Raising a lower bound with dressed operators: two empty orbitals and four lone pairs of nitrosomethane with its N–O bond stretched to 2.35 Å

Nitrosomethane (CH₃NO, SMILES CN=O), with its N–O bond stretched from 1.21 to 2.35 Å. Its heavy atoms lie in the xy plane. We keep 8 electrons in 6 localized RHF/6-31G* orbitals, and freeze the other 16. Filled in the mean field: 1 = s(O), 2 = p(N), 3 = p(O), 4 = pz(O). Empty: 5 = pz(N), 6 = p′(O).

Let a_p and b_p remove an up and a down electron from orbital p, and E_pq = a_p†a_q + b_p†b_q. Then H = Σ h_pq E_pq + ½ Σ (pq|rs) (E_pq E_rs − δ_qr E_ps) is defined by these rounded integrals, with h_pq = h_qp and (pq|rs) = (qp|rs) = (rs|pq). Any others are set to zero. That can drop small repulsion integrals, apart from their mean field, which we add to h. With that and the rounding, this H is only a model of the active space. Energies are in millihartree.
h11 = −5225, h22 = −2529, h33 = −4563, h44 = −4557, h55 = −2362, h66 = −4509, h12 = −51, h13 = −5, h16 = 76, h23 = −2, h26 = 399, h45 = 86
(11|11) = 795, (11|22) = 244, (11|33) = 767, (11|44) = 766, (11|55) = 217, (11|66) = 749, (22|22) = 640, (22|33) = 240, (22|44) = 240, (22|55) = 607, (22|66) = 281, (33|33) = 796, (33|44) = 716, (33|55) = 214, (33|66) = 702, (44|44) = 794, (44|55) = 216, (44|66) = 701, (55|55) = 715, (55|66) = 253, (66|66) = 765
(12|12) = 5, (13|13) = 157, (14|14) = 157, (16|16) = 149, (24|24) = 2, (25|25) = 33, (26|26) = 37, (34|34) = 40, (36|36) = 39, (45|45) = 2, (46|46) = 38, (56|56) = 3
(11|16) = 3, (11|23) = −2, (11|26) = −92, (11|45) = −24, (22|13) = 3, (22|16) = −37, (22|26) = 83, (22|45) = 11, (33|12) = 2, (33|16) = −4, (33|23) = −2, (33|26) = −84, (33|45) = −22, (44|12) = 2, (44|16) = −4, (44|26) = −84, (44|45) = −25, (55|12) = −2, (55|16) = −32, (55|26) = 83, (55|45) = 15, (66|12) = 4, (66|16) = −9, (66|26) = −86, (66|45) = −20
(12|16) = −26, (12|26) = −2, (13|36) = −3, (14|15) = −7, (14|25) = 2, (14|46) = −3, (16|26) = −2, (16|45) = −2, (23|36) = −7, (24|46) = −7, (25|56) = 7, (26|45) = 6, (34|35) = −2, (46|56) = −2

E₀ is the lowest energy of this finite-basis H for 8 electrons with total spin 0. ⟨H⟩ is linear in the moments γ_pq = ⟨E_pq⟩ and Γ(pq|rs) = ⟨E_pq E_rs⟩ − δ_qr γ_ps, the spin-free one- and two-electron reduced density matrices (RDMs). As H is real, we can take the state to be real, with γ_pq = γ_qp and Γ(pq|rs) = Γ(rs|pq) = Γ(qp|sr). Minimizing ⟨H⟩ over all values of the moments that meet a chosen set of necessary conditions is a semidefinite program, and gives a lower bound (the variational 2-RDM method, or bootstrap).

Our operators are the excitations E_pq, the triplet excitations M_pq = √6 b_p†a_q, the singlet pairs S_pq = b_q a_p + b_p a_q, the triplet pairs T_pq = √6 a_q a_p, the hole pairs S† and T†, and c_p = √2 a_p and c†. The square roots only clear fractions. Averaging a state over all directions of its spin leaves γ and Γ unchanged, so we always do so, for trial states too. Then γ and Γ determine the averages of our operators' products. Normal ordering gives
⟨S_pq†S_rs⟩ = Γ(pr|qs) + Γ(ps|qr)
⟨T_pq†T_rs⟩ = Γ(pr|qs) − Γ(ps|qr)
For holes, add 2δ_pq w_rs + 2δ_rs w_pq − δ_ps w_rq − δ_rq w_ps to each Γ(pq|rs), where w = δ − γ.

The N-representability conditions that we impose are:
- Sum rules, two for the number of electrons and one for the total spin: Σ γ_pp = 8, Σ_r Γ(pq|rr) = 7γ_pq and Σ_r Γ(pr|rq) = −2γ_pq.
- Box bounds: 0 ≤ γ_pp ≤ 2, 0 ≤ Γ(pp|qq) ≤ 4, and any other γ is within ±1 and Γ within ±2.
- ⟨A†A⟩ ≥ 0 for each single operator A above.
- The square O†O has ⟨O†O⟩ ≥ 0 for every real combination O of the operators in a chosen basis, so that their moment matrix ⟨A†B⟩ is positive semidefinite. It has a block for each type of operator, and the constant 1 counts as type E. Complete blocks give the P (S, T), Q (S†, T†) and G (E, M) conditions.

This H is small enough to diagonalize, so we do that first. To make a trial state, we take the main kets of the exact lowest state, and optimize and round their amplitudes. This trial state, which we don't normalize, gives an upper bound. In its kets, pq creates the singlet pair a_p†b_q† + a_q†b_p†, and pp creates a_p†b_p†.
ψ = 100|11 26 33 45⟩ − 46|11 22 33 45⟩ + 45|11 25 33 46⟩ − 12|11 22 33 44⟩ + 11|11 26 33 44⟩ + 8|11 33 45 66⟩ − 3|16 22 33 45⟩ + 2|11 33 44 66⟩ − |11 22 36 45⟩ + |22 33 45 66⟩
Its energy is U ≈ −19715.848. The orbitals hold 2.00, 1.12, 2.00, 1.01, 0.99 and 0.88 electrons. By the gap we mean U minus the lower bound, and by a gain or loss a rise or fall of the lower bound. We also solve with complete blocks beforehand, and use that bound and E₀ to judge our progress and decide when to stop.

We start with these operators in the basis:
Complete blocks: E, M
The bound is then −19809.1.

The solver's cost grows with the size of the moment matrix, so here we add dressed operators: fixed combinations of up to 6 terms, each of which takes only one row. To find candidates, we take the matrix that each block would have if it were complete, as 1 − θ times its value at the minimizer plus θ times its value in ψ. We search it for small submatrices with a negative eigenvalue, and round the lowest eigenvectors of the most promising. There are three ways to use each: imposing only its own square, adding it to the basis as one operator, so that it can mix with the others in its block, and adding each of its terms separately. Each way includes the one before. At each step we try each candidate as one operator, and keep the one that gains most. Afterwards we compare the three ways for the winner and a random sample of the others. Choices are made before rounding, and ties or very near ties are broken arbitrarily. Gains, losses and computed bounds follow from the rounded gaps, so a very small gain or loss shows as zero. Moments, matrix entries, weights and other diagnostics are each rounded from unrounded values, so they can disagree in the last digits, or show as zero when small. Numbers are computed in floating point unless they are called proved. Proved bounds are rounded outwards, and the windows between them come from the printed numbers. By the minimizer we mean the optimal moments, taken near their analytic centre if they aren't unique.

The dual solution is a certificate: it writes ⟨H⟩ as the bound plus nonnegative terms, such as weighted squares. A term's slack is its value in ψ, so the slacks add up to the gap and show where the bound, or ψ, falls short. In a tight certificate, an operator's square can therefore have a large weight only if the operator nearly annihilates ψ. A certificate's split into squares isn't unique, so squares that we quote in different places can come from different splits. If a square averages to −v at the minimizer, forcing it up to zero should raise the bound by about kv²/2, where k is its stiffness. A new operator often gains more than that, since it allows other squares too. One extra solve gives the stiffness of every square: 1/k = gᵀ(∇²Φ)⁻¹g, where g is the gradient of that average with respect to the independent moments, and Φ = −μ Σ log det is the interior-point solver's barrier, summed over the blocks and scalar inequalities, at the central path's point with μ = gap/200.

Step 1. The gap is 93.3. We try 15 candidates, and show 4.
Terms with most slack, taking at most one from each block: the square of E34 + E43 − 0.09 E35 + 0.05 E52 + … with weight 19 has 19; the square of M14 − 0.3 M41 + 0.04 M24 + … with weight 62 has 16.
The off-diagonal moments that lower the minimizer's energy most, relative to ψ, are Γ(14|41) = −1.35 (−1.01 in ψ; coefficient 157 in ⟨H⟩, counting every term with this moment), Γ(16|61) = −1.12 (−0.88 in ψ; coefficient 149 in ⟨H⟩) and Γ(26|33) = −0.51 (−0.69 in ψ; coefficient −168 in ⟨H⟩).
The minimizer has Γ(33|33) = 0.81 (2.00 in ψ) and Γ(34|34) = −0.45 (0.00 in ψ; coefficient 40 in ⟨H⟩). For A = S33†, B = S44† and C = S11†,
⟨A†A⟩ = 4 − 4γ33 + 2Γ(33|33) = 0
⟨A†B⟩ = 2Γ(34|34) = −0.90, ⟨B†B⟩ = 4 − 4γ44 + 2Γ(44|44) = 0
⟨A†C⟩ = 2Γ(13|13) = −0.36, ⟨B†C⟩ = 2Γ(14|14) = −0.36, ⟨C†C⟩ = 4 − 4γ11 + 2Γ(11|11) = 0.09
So O = A + B + 0.6C has ⟨O†O⟩ = −2.6, against less than 0.01 in ψ.
θ | O | ⟨O†O⟩ | in ψ | k | kv²/2 | gain from its square | as one operator | as separate terms
0.7 | S55 + 0.7 S22 + 0.4 S26 + 0.4 S66 | −0.61 | 0.005 | 5.0 | 0.9 | 0.4 | 0.4 | 0.7
0.7 | S33† + S44† + 0.9 S66† + 0.6 S11† − 0.4 S26† | −5.7 | 0.03 | 8.5 | 138 | 48.0 | 48.0 | 81.7
0 | S33† + S44† + 0.6 S11† | −2.6 | <0.01 | 32 | 108 | 24.9 | 24.9 | 53.5
0.7 | T14† − 0.5 T15† | −0.034 | 0.0021 | 220 | 0.1 | 0.2 | 0.2 | 0.3
We keep S33† + S44† + 0.9 S66† + 0.6 S11† − 0.4 S26†. To see why S66† and S26† go together, note that S66†|11 22 33 45⟩ = −S26†|11 26 33 45⟩. These kets have amplitudes −46 and 100 in ψ, so they cancel in S66† − 0.46 S26†. Its square averages to 0.030 in ψ, against 0.50 for S66† alone.

Step 2. The gap is 45.3. We try 10 candidates, and show 5.
Slack in each block or other part of the certificate, leaving out any that rounds to zero: single operators 0.2, E 27.7, M 17.1, S† 0.3.
Terms with most slack: the square of E14 + 0.28 E41 + 0.04 E24 − 0.03 E51 + … with weight 156 has 12; the square of M14 − 0.28 M41 + 0.03 M42 + 0.03 M24 + … with weight 28 has 7.
The minimizer has Γ(56|56) = −0.15 (0.00 in ψ; coefficient 3 in ⟨H⟩), Γ(55|55) = 0 and Γ(66|66) = 0.08. For O = S55 + 0.8 S66,
⟨O†O⟩ = 2Γ(55|55) + 1.28Γ(66|66) + 3.2Γ(56|56) = 0.00 + 0.10 − 0.48 = −0.38, against 0.010 in ψ.
θ | O | ⟨O†O⟩ | in ψ | k | kv²/2 | gain from its square | as one operator | as separate terms
0 | S55 + 0.9 S66 + 0.2 S44 + 0.1 S11 − 0.1 S45 | −0.55 | 0.058 | 2.5 | 0.4 | 0.3 | 0.3 | 0.5
0 | S55 + 0.8 S66 | −0.38 | 0.010 | 3.6 | 0.3 | 0.2 | 0.2 | 0.4
0 | S11† + 0.8 S66† | −0.39 | 0.30 | 43 | 3.3 | 2.6 | 5.1 | 33.3
0.7 | T14† − 0.5 T15† + 0.1 T24† | −0.038 | 0.0018 | 270 | 0.2 | 0.2 | 0.2 | 0.5
0 | T14† − 0.5 T15† | −0.037 | 0.0021 | 290 | 0.2 | 0.3 | 0.3 | 0.5
We keep S11† + 0.8 S66†. Since S11† puts an electron into the nearly full s(O), it nearly annihilates ψ, and its square averages to only 0.0002 there.

Step 3. The gap is 40.2. We try 13 candidates, and show 6.
The minimizer has γ44 = 1.43 (1.01 in ψ), γ11 = 1.97, Γ(11|11) = 1.96, Γ(14|14) = −0.13 and Γ(44|44) = 0.87. For O = S44† + 0.9 S11†,
⟨O†O⟩ = [4 − 4γ44 + 2Γ(44|44)] + 0.81[4 − 4γ11 + 2Γ(11|11)] + 3.6Γ(14|14) = 0.02 + 0.03 − 0.47 = −0.42, against less than 0.001 in ψ.
θ | O | ⟨O†O⟩ | in ψ | k | kv²/2 | gain from its square | as one operator | as separate terms
0 | S55 + 0.9 S22 + 0.6 S66 + 0.5 S26 + 0.1 S11 | −0.48 | 0.045 | 3.2 | 0.4 | 0.3 | 0.3 | 0.6
0 | S55 + 0.4 S66 + 0.2 S22 | −0.13 | 0.009 | 10 | 0.1 | 0.0 | 0.0 | 0.1
0 | S33† + S44† | −0.92 | 0 | 11 | 4.7 | 2.6 | 2.6 | 2.7
0 | S33† + 0.9 S11† | −0.40 | <0.001 | 110 | 8.8 | 4.5 | 7.9 | 28.2
0 | S44† + 0.9 S11† | −0.42 | <0.001 | 100 | 8.8 | 4.3 | 7.5 | 28.2
0 | T45† − 0.6 T26† − 0.2 T36† | −0.093 | 0.47 | 7.3 | <0.1 | 0.0 | 0.0 | 0.0
We keep S33† + 0.9 S11†. Since S33† puts an electron into the nearly full p(O), it nearly annihilates ψ, and its square averages to about 0 there.

Step 4. The gap is 32.3. We try 10 candidates, and show 5.
Terms with most slack: the square of S66† + 0.99 S11† + 0.36 S44† + 0.28 S33† + … with weight 18 has 5; the square of M14 − 0.16 M41 + … with weight 60 has 5.
The minimizer has γ44 = 1.29 (1.01 in ψ), Γ(33|33) = 1.43 (2.00 in ψ), Γ(14|14) = −0.11 (0.00 in ψ; coefficient 157 in ⟨H⟩), γ11 = 1.98, γ33 = 1.64, Γ(11|11) = 1.98, Γ(13|13) = −0.08, Γ(34|34) = −0.11 and Γ(44|44) = 0.58. For O = S44† + 0.9 S11† + 0.6 S33†,
⟨O†O⟩ = [4 − 4γ44 + 2Γ(44|44)] + 0.81[4 − 4γ11 + 2Γ(11|11)] + 0.36[4 − 4γ33 + 2Γ(33|33)] + 3.6Γ(14|14) + 2.4Γ(34|34) + 2.16Γ(13|13) = 0.00 + 0.03 + 0.11 − 0.40 − 0.26 − 0.17 = −0.69, against less than 0.001 in ψ.
θ | O | ⟨O†O⟩ | in ψ | k | kv²/2 | gain from its square | as one operator | as separate terms
0.7 | S55 + 0.6 S22 + 0.4 S26 + 0.4 S66 | −0.13 | 0.012 | 5.9 | <0.1 | 0.1 | 0.1 | 0.3
0 | S44† + 0.9 S33† + 0.9 S36† + 0.8 S11† − 0.7 S23† | −1.6 | <0.01 | 1.0 | 1.3 | 1.0 | 1.2 | 20.9
0 | S44† + 0.9 S11† + 0.6 S33† | −0.69 | <0.001 | 21 | 5.0 | 4.6 | 7.2 | 20.7
0 | S11† + 0.4 S66† | −0.060 | 0.072 | 730 | 1.3 | 1.4 | 20.3 | 20.3
0.7 | T14† − 0.4 T15† + 0.1 T24† | −0.015 | 0.0016 | 990 | 0.1 | 0.2 | 0.2 | 0.5
We keep S11† + 0.4 S66†.

Step 5. The gap is 11.96. We try 13 candidates, and show 6.
Terms with most slack: the square of E22 + 0.99 E55 + 0.29 E26 − 2.3 + … with weight 440 has 4.0; the square of M62 − 0.87 M45 + 0.75 M11 − 0.73 M26 + … with weight 3.0 has 2.0.
The minimizer has Γ(56|56) = −0.14 (0.00 in ψ; coefficient 3 in ⟨H⟩), Γ(55|55) = 0 and Γ(66|66) = 0.02. For O = S55 + 0.9 S66,
⟨O†O⟩ = 2Γ(55|55) + 1.62Γ(66|66) + 3.6Γ(56|56) = 0.00 + 0.03 − 0.50 = −0.47, against 0.012 in ψ.
θ | O | ⟨O†O⟩ | in ψ | k | kv²/2 | gain from its square | as one operator | as separate terms
0 | S55 + 0.9 S66 | −0.47 | 0.012 | 2.5 | 0.28 | 0.22 | 0.22 | 0.26
0.7 | S55 + S66 + 0.5 S22 + 0.2 S26 + 0.2 S44 | −0.74 | 0.004 | 2.0 | 0.55 | 0.34 | 0.34 | 0.93
0 | S25 + 0.4 S56 | −0.052 | 0.020 | 180 | 0.24 | 0.24 | 0.24 | 0.31
0 | S44† + 0.9 S55† + 0.7 S66† + 0.5 S33† + 0.4 S22† | −0.64 | 0.24 | 1.4 | 0.29 | 0.29 | 0.51 | 0.70
0.7 | S44† + 0.8 S33† + 0.4 S55† | −0.21 | 0.007 | 2.8 | 0.06 | 0.07 | 0.60 | 0.62
0.7 | T14† − 0.1 T35† + 0.06 T24† | −0.0016 | 0.00023 | 800 | <0.01 | 0.00 | 0.00 | 0.00
We keep S44† + 0.8 S33† + 0.4 S55†.

Step 6. The gap is 11.36. We try 14 candidates, and show 6.
The minimizer has Γ(26|54) = 0.30 (−0.04 in ψ; coefficient 12 in ⟨H⟩) and γ44 = 1.21 (1.01 in ψ). For A = S46†, B = S25† and C = S24†,
⟨A†A⟩ = 2 − γ44 − γ66 + Γ(44|66) + Γ(46|64) = 0.12
⟨A†B⟩ = Γ(24|56) + Γ(26|54) = 0.13, ⟨B†B⟩ = 2 − γ22 − γ55 + Γ(22|55) + Γ(25|52) = 0.06
⟨A†C⟩ = −γ26 + Γ(24|46) + Γ(26|44) = 0.41, ⟨B†C⟩ = −γ45 + Γ(22|45) + Γ(24|52) = −0.06, ⟨C†C⟩ = 2 − γ22 − γ44 + Γ(22|44) + Γ(24|42) = 0.69
So O = A − 0.7B − 0.5C has ⟨O†O⟩ = −0.31, against 0.035 in ψ.
θ | O | ⟨O†O⟩ | in ψ | k | kv²/2 | gain from its square | as one operator | as separate terms
0 | S22 + 0.8 S66 + 0.5 S26 + 0.3 S44 − 0.2 S45 | −0.29 | 0.046 | 6.4 | 0.27 | 0.18 | 0.18 | 0.28
0 | S22 + S66 + 0.9 S55 + 0.5 S26 | −0.33 | 0.008 | 2.0 | 0.11 | 0.16 | 0.16 | 0.31
0 | S55 + 0.1 S45 | −0.013 | 0.016 | 870 | 0.07 | 0.07 | 0.07 | 0.21
0 | S46† − 0.7 S25† − 0.5 S24† | −0.31 | 0.035 | 15 | 0.72 | 0.65 | 0.65 | 0.67
0.7 | S33† + 0.8 S44† − 0.7 S55† + 0.6 S22† − 0.2 S45† | −0.42 | 0.020 | 1.0 | 0.09 | 0.07 | 0.17 | 1.01
0.7 | T15† + 0.9 T34† − 0.3 T35† + 0.03 T25† | −0.0092 | 0.00046 | 14 | <0.01 | 0.00 | 0.00 | 0.00
We keep S46† − 0.7 S25† − 0.5 S24†.

Step 7. The gap is 10.71. We try 11 candidates, and show 5.
The minimizer has Γ(45|55) = −0.083 (0.00 in ψ; coefficient 30 in ⟨H⟩), Γ(44|55) = 1.25, Γ(45|54) = 0.29 and Γ(55|55) = 0. For O = S55 + 0.1 S45,
⟨O†O⟩ = 2Γ(55|55) + 0.01[Γ(44|55) + Γ(45|54)] + 0.4Γ(45|55) = 0.0000 + 0.0154 − 0.0332 = −0.0178, against 0.016 in ψ.
θ | O | ⟨O†O⟩ | in ψ | k | kv²/2 | gain from its square | as one operator | as separate terms
0 | S55 + 0.1 S45 | −0.018 | 0.016 | 840 | 0.14 | 0.13 | 0.13 | 0.25
0 | S55 + 0.9 S66 + 0.2 S22 | −0.23 | 0.001 | 2.4 | 0.06 | 0.04 | 0.04 | 0.07
0 | S44† + 0.9 S22† + 0.4 S33† − 0.2 S45† | −0.79 | 0.077 | 1.8 | 0.56 | 0.29 | 0.52 | 1.44
0 | T15† + 0.6 T34† + 0.05 T25† | −0.0078 | 0.0011 | 57 | <0.01 | 0.00 | 0.00 | 0.00
0.7 | T15† + 0.5 T34† + 0.04 T25† | −0.0071 | 0.00051 | 85 | <0.01 | 0.00 | 0.00 | 0.00
We keep S44† + 0.9 S22† + 0.4 S33† − 0.2 S45†.

Step 8. The gap is 10.19. We try 15 candidates, and show 6.
Slack by part: E 5.7, M 3.9, S† 0.6.
The minimizer has Γ(56|56) = −0.11 (0.00 in ψ; coefficient 3 in ⟨H⟩), Γ(55|55) = 0 and Γ(66|66) = 0.04. For O = S55 + 0.9 S66,
⟨O†O⟩ = 2Γ(55|55) + 1.62Γ(66|66) + 3.6Γ(56|56) = 0.00 + 0.06 − 0.40 = −0.34, against 0.012 in ψ.
θ | O | ⟨O†O⟩ | in ψ | k | kv²/2 | gain from its square | as one operator | as separate terms
0.7 | S55 + 0.8 S66 | −0.31 | 0.010 | 5.2 | 0.25 | 0.32 | 0.32 | 0.43
0 | S55 + 0.9 S66 | −0.34 | 0.012 | 4.0 | 0.23 | 0.30 | 0.30 | 0.43
0 | S55 + 0.9 S66 + 0.5 S22 + 0.2 S26 | −0.46 | 0.002 | 3.7 | 0.39 | 0.42 | 0.42 | 0.56
0.7 | S44† − 0.8 S23† + 0.8 S33† + 0.6 S36† − 0.4 S22† | −0.66 | 0.002 | 0.44 | 0.10 | 0.05 | 0.17 | 1.73
0.7 | S44† − 0.5 S23† | −0.15 | 0 | 1.9 | 0.02 | 0.01 | 0.11 | 0.62
0.7 | T15† + 0.6 T34† + 0.04 T25† | −0.0079 | 0.00055 | 64 | <0.01 | 0.00 | 0.00 | 0.00
We keep S55 + 0.9 S66 + 0.5 S22 + 0.2 S26. Note that S22|11 22 33 45⟩ = S26|11 26 33 45⟩. These kets have amplitudes −46 and 100 in ψ, so they cancel in S22 + 0.46 S26. Its square averages to 0.035 in ψ, against 0.51 for S22 alone.

Step 9. The gap is 9.77. We try 12 candidates, and show 5.
The minimizer has γ44 = 1.38 (1.01 in ψ) and Γ(24|34) = 0.15 (0.00 in ψ; coefficient 0 in ⟨H⟩). For A = S44†, B = S23†, C = S36† and D = S33†,
⟨A†A⟩ = 4 − 4γ44 + 2Γ(44|44) = 0
⟨A†B⟩ = 2Γ(24|34) = 0.31, ⟨B†B⟩ = 2 − γ22 − γ33 + Γ(22|33) + Γ(23|32) = 0.40
⟨A†C⟩ = 2Γ(34|64) = 0.02, ⟨B†C⟩ = −γ26 + Γ(23|36) + Γ(26|33) = 0.24, ⟨C†C⟩ = 2 − γ33 − γ66 + Γ(33|66) + Γ(36|63) = 0.03
⟨A†D⟩ = 2Γ(34|34) = 0.00, ⟨B†D⟩ = −2γ23 + 2Γ(23|33) = 0.17, ⟨C†D⟩ = −2γ36 + 2Γ(33|36) = −0.02, ⟨D†D⟩ = 4 − 4γ33 + 2Γ(33|33) = 0.02
So O = A − 0.9B + 0.7C + 0.6D has ⟨O†O⟩ = −0.69, against less than 0.001 in ψ.
θ | O | ⟨O†O⟩ | in ψ | k | kv²/2 | gain from its square | as one operator | as separate terms
0 | S55 + 0.1 S45 | −0.021 | 0.016 | 840 | 0.19 | 0.19 | 0.23 | 0.34
0.7 | S25 + 0.3 S56 | −0.067 | 0.010 | 360 | 0.81 | 0.73 | 0.73 | 0.77
0 | S44† − 0.9 S23† + 0.7 S36† + 0.6 S33† | −0.69 | <0.001 | 0.38 | 0.09 | 0.03 | 0.16 | 0.84
0 | S36† − 0.5 S23† | −0.12 | <0.001 | 37 | 0.27 | 0.24 | 0.34 | 0.47
0.7 | T15† + 0.2 T34† + 0.04 T25† | −0.0017 | 0.00043 | 680 | <0.01 | 0.00 | 0.00 | 0.00
We keep S25 + 0.3 S56.

Step 10. The gap is 9.04. We try 11 candidates, and show 5.
The minimizer has Γ(25|25) = −0.033 (0.000 in ψ; coefficient 33 in ⟨H⟩), Γ(22|26) = −0.460 (−0.42 in ψ; coefficient 166 in ⟨H⟩), Γ(22|22) = 0.239 (0.253 in ψ), Γ(22|66) = 0.88, Γ(25|65) = 0.01, Γ(26|62) = 0.70 and Γ(55|55) = 0. For O = S22 + 0.7 S55 + 0.5 S26,
⟨O†O⟩ = 2Γ(22|22) + 0.98Γ(55|55) + 0.25[Γ(22|66) + Γ(26|62)] + 2.8Γ(25|25) + 2Γ(22|26) + 1.4Γ(25|65) = 0.478 + 0.000 + 0.395 − 0.092 − 0.920 + 0.014 = −0.125, against 0.022 in ψ.
θ | O | ⟨O†O⟩ | in ψ | k | kv²/2 | gain from its square | as one operator | as separate terms
0 | S22 + 0.7 S55 + 0.5 S26 + 0.3 S66 | −0.17 | 0.015 | 58 | 0.84 | 0.68 | 0.68 | 0.90
0 | S22 + 0.7 S55 + 0.5 S26 | −0.13 | 0.022 | 64 | 0.54 | 0.44 | 0.65 | 0.90
0 | S36† − 0.5 S23† | −0.12 | <0.001 | 41 | 0.30 | 0.30 | 0.40 | 0.52
0 | T45† + 0.7 T26† | −0.15 | 0.52 | 3.7 | 0.04 | 0.03 | 0.03 | 0.04
0.7 | T15† + 0.9 T14† + 0.2 T34† + 0.06 T24† + 0.04 T25† | −0.0028 | 0.00053 | 340 | <0.01 | 0.00 | 0.00 | 0.00
We keep S22 + 0.7 S55 + 0.5 S26 + 0.3 S66.

Step 11. The gap is 8.36. We try 13 candidates, and show 5.
Terms with most slack: the square of M11 − 0.94 M62 + 0.86 M45 + 0.76 M12 + … with weight 3.6 has 2.0; the square of E55 + 0.99 E22 + 0.3 E26 − 2.39 + … with weight 431 has 1.8.
The minimizer has γ44 = 1.33 (1.01 in ψ) and Γ(24|34) = 0.17 (0.00 in ψ; coefficient 0 in ⟨H⟩). For A = S44†, B = S23†, C = S36† and D = S33†,
⟨A†A⟩ = 4 − 4γ44 + 2Γ(44|44) = 0
⟨A†B⟩ = 2Γ(24|34) = 0.33, ⟨B†B⟩ = 2 − γ22 − γ33 + Γ(22|33) + Γ(23|32) = 0.35
⟨A†C⟩ = 2Γ(34|64) = −0.01, ⟨B†C⟩ = −γ26 + Γ(23|36) + Γ(26|33) = 0.21, ⟨C†C⟩ = 2 − γ33 − γ66 + Γ(33|66) + Γ(36|63) = 0.04
⟨A†D⟩ = 2Γ(34|34) = 0.00, ⟨B†D⟩ = −2γ23 + 2Γ(23|33) = 0.16, ⟨C†D⟩ = −2γ36 + 2Γ(33|36) = −0.03, ⟨D†D⟩ = 4 − 4γ33 + 2Γ(33|33) = 0.01
So O = A − 0.8B + 0.6C + 0.5D has ⟨O†O⟩ = −0.65, against less than 0.001 in ψ.
θ | O | ⟨O†O⟩ | in ψ | k | kv²/2 | gain from its square | as one operator | as separate terms
0 | S66 + 0.9 S22 − 0.9 S55 + 0.5 S26 − 0.3 S45 + 0.1 S44 | −0.18 | 0.14 | 3.8 | 0.06 | 0.08 | 0.09 | 0.40
0.7 | S55 − 0.6 S22 − 0.4 S26 | −0.039 | 0.0055 | 65 | 0.05 | 0.05 | 0.18 | 0.22
0 | S44† − 0.6 S23† | −0.27 | 0 | 1.0 | 0.04 | 0.01 | 0.13 | 0.48
0 | S44† − 0.8 S23† + 0.6 S36† + 0.5 S33† | −0.65 | <0.001 | 0.43 | 0.09 | 0.03 | 0.16 | 0.77
0 | S66† − 0.5 S26† − 0.3 S45† | −0.18 | 0.16 | 11 | 0.18 | 0.15 | 0.46 | 0.75
We keep S66† − 0.5 S26† − 0.3 S45†.

Step 12. The gap is 7.90. We try 11 candidates, and show 4.
The minimizer has γ44 = 1.37 (1.01 in ψ). For A = T34†, B = T35†, C = T46† and D = T56†,
⟨A†A⟩ = 6 − 3γ33 − 3γ44 + Γ(33|44) − Γ(34|43) = 0.028
⟨A†B⟩ = −3γ45 + Γ(33|45) − Γ(34|53) = −0.081, ⟨B†B⟩ = 6 − 3γ33 − 3γ55 + Γ(33|55) − Γ(35|53) = 0.081
⟨A†C⟩ = 3γ36 + Γ(34|46) − Γ(36|44) = 0.10, ⟨B†C⟩ = Γ(34|56) − Γ(36|54) = −0.01, ⟨C†C⟩ = 6 − 3γ44 − 3γ66 + Γ(44|66) − Γ(46|64) = 1.28
⟨A†D⟩ = Γ(35|46) − Γ(36|45) = −0.01, ⟨B†D⟩ = 3γ36 + Γ(35|56) − Γ(36|55) = 0.10, ⟨C†D⟩ = −3γ45 + Γ(45|66) − Γ(46|65) = −0.18, ⟨D†D⟩ = 6 − 3γ55 − 3γ66 + Γ(55|66) − Γ(56|65) = 1.19
So O = A + 0.7B − 0.1C − 0.1D has ⟨O†O⟩ = −0.055, against 0.022 in ψ.
θ | O | ⟨O†O⟩ | in ψ | k | kv²/2 | gain from its square | as one operator | as separate terms
0.7 | S22 − S55 + 0.8 S66 + 0.5 S26 | −0.16 | 0.008 | 4.0 | 0.05 | 0.05 | 0.10 | 0.12
0 | S36† − 0.5 S23† | −0.10 | <0.001 | 43 | 0.22 | 0.27 | 0.38 | 0.44
0 | T34† + 0.7 T35† − 0.1 T46† − 0.1 T56† | −0.055 | 0.022 | 4.0 | 0.01 | 0.01 | 0.01 | 0.01
0 | T34† + 0.7 T35† | −0.045 | 0.0003 | 3.8 | <0.01 | 0.01 | 0.01 | 0.01
We keep S36† − 0.5 S23†.

Step 13. The gap is 7.52. We try 13 candidates, and show 5.
The minimizer has Γ(33|33) = 1.68 (2.00 in ψ), γ22 = 1.12, γ33 = 1.839, γ55 = 0.98, Γ(22|22) = 0.26, Γ(23|23) = 0.054, Γ(25|25) = −0.02, Γ(35|35) = 0.060 and Γ(55|55) = 0. For O = S33† − 0.7 S22† − 0.6 S55†,
⟨O†O⟩ = [4 − 4γ33 + 2Γ(33|33)] + 0.49[4 − 4γ22 + 2Γ(22|22)] + 0.36[4 − 4γ55 + 2Γ(55|55)] − 2.8Γ(23|23) − 2.4Γ(35|35) + 1.68Γ(25|25) = 0.00 + 0.02 + 0.03 − 0.15 − 0.14 − 0.03 = −0.27, against 0.024 in ψ.
θ | O | ⟨O†O⟩ | in ψ | k | kv²/2 | gain from its square | as one operator | as separate terms
0 | S22 − 0.9 S55 + 0.8 S66 + 0.6 S26 + 0.2 S44 − 0.2 S45 | −0.24 | 0.064 | 4.2 | 0.12 | 0.12 | 0.21 | 0.38
0.7 | S22 − 0.9 S55 + 0.8 S66 + 0.5 S26 + 0.2 S44 − 0.1 S45 | −0.20 | 0.016 | 5.2 | 0.10 | 0.10 | 0.18 | 0.38
0 | S33† − 0.8 S22† | −0.14 | 0.010 | 18 | 0.18 | 0.16 | 0.46 | 0.46
0.7 | S33† − 0.8 S55† − 0.6 S22† + 0.5 S44† − 0.2 S45† | −0.48 | 0.016 | 2.6 | 0.30 | 0.26 | 0.46 | 0.46
0 | S33† − 0.7 S22† − 0.6 S55† | −0.27 | 0.024 | 5.4 | 0.20 | 0.17 | 0.46 | 0.46
We keep S33† − 0.8 S22†.

Step 14. The gap is 7.06. We try 12 candidates, and show 6.
θ | O | ⟨O†O⟩ | in ψ | k | kv²/2 | gain from its square | as one operator | as separate terms
0 | S25 + 0.4 S56 | −0.0059 | 0.020 | 2400 | 0.04 | 0.04 | 0.11 | 0.11
0 | S55 − S66 − 0.9 S22 − 0.5 S26 + 0.2 S45 | −0.23 | 0.077 | 3.7 | 0.10 | 0.09 | 0.16 | 0.29
0 | S55 − 0.7 S66 + 0.1 S45 | −0.064 | 0.024 | 22 | 0.05 | 0.04 | 0.22 | 0.29
0.7 | S55 − S66 − 0.8 S22 − 0.4 S26 + 0.1 S45 | −0.20 | 0.022 | 4.5 | 0.09 | 0.08 | 0.24 | 0.29
0 | S34† + 0.6 S25† + 0.2 S24† | −0.082 | 0.030 | 13 | 0.04 | 0.04 | 0.04 | 0.41
0 | T45† − 0.9 T26† | −0.15 | 0.63 | 1.7 | 0.02 | 0.01 | 0.01 | 0.01
We keep S55 − S66 − 0.8 S22 − 0.4 S26 + 0.1 S45.

Step 15. The gap is 6.82. We try 10 candidates, and show 6.
θ | O | ⟨O†O⟩ | in ψ | k | kv²/2 | gain from its square | as one operator | as separate terms
0.7 | S55 + 0.55 S22 + 0.3 S26 + 0.15 S66 + 0.04 S44 − 0.03 S12 | −0.0060 | 0.0018 | 2100 | 0.04 | 0.06 | 0.11 | 0.15
0 | S25 + 0.4 S56 − 0.05 S35 | −0.013 | 0.021 | 1600 | 0.14 | 0.16 | 0.23 | 0.24
0.7 | S33† − S36† | −0.10 | <0.001 | 16 | 0.08 | 0.07 | 0.13 | 0.13
0 | S34† + 0.2 S24† | −0.031 | 0.045 | 120 | 0.06 | 0.03 | 0.04 | 0.11
0.7 | T34† + 0.7 T35† | −0.026 | 0.0003 | 3.9 | <0.01 | 0.00 | 0.00 | 0.00
0 | T45† − 0.9 T26† | −0.21 | 0.63 | 1.7 | 0.04 | 0.03 | 0.03 | 0.03
We keep S25 + 0.4 S56 − 0.05 S35.

With 15 dressed operators, the bound is −19722.44 and the gap is 6.59. We stop here, because the gap meets our target of 6.79. We did try 10 more candidates, which would have gained up to 0.22, but we leave them out. The operators' squares alone would leave a gap of 31.7, and their separate terms (21 operators) would leave 6.20.
For comparison, a greedy search with up to 15 plain operators, which also adds many operators at once and prunes them, picks these, with the gap after each: S11†, S33†, S44† and S66† → 20.13; S26† → 11.57; S45† → 10.62; S22, S25, S26, S44, S46, S55, S56 and S66 → 7.36; S23† → 7.14.

Completing every block, which gives all of P, Q and G, would leave a gap of 5.83. Adding the T1 and T2 conditions as well, ⟨O†O + OO†⟩ ≥ 0 for every cubic O, would leave 1.989.

The sum-of-squares certificate for the conditions that we chose, rounded to rational numbers and verified in exact arithmetic, proves E₀ ≥ −19722.44. These are some of its main squares:
weight | operator | slack
444 | E55 + 0.92 E22 + 0.27 E26 − 2.25 + … | 1.2
139 | M11 − 0.06 M16 − 0.04 M45 + 0.03 M21 + … | 0.3
120 | S11† + 0.33 S44† + 0.24 S33† + 0.23 S66† + … | 0.3
34 | E22 + 0.23 E26 + 0.19 E66 − 1.1 + … | 0.2
3.7 | M45 − 0.64 M62 − 0.56 M26 + 0.18 M22 + … | 2.1
0.75 | M62 − 0.87 M32 + 0.61 M66 + 0.47 M55 + … | 0.3
Note that E55|11 26 33 45⟩ = |11 26 33 45⟩. So this ket of ψ is annihilated by E55 − 1. Its square averages to 0.011 in ψ, against 1.0 for E55 alone.

With the trial state, we have proved −19722.44 ≤ E₀ ≤ −19715.84, a window of 6.60. Our earlier diagonalization gave E₀ ≈ −19716.51, so the lower bound is off by 5.93 and the upper by 0.67.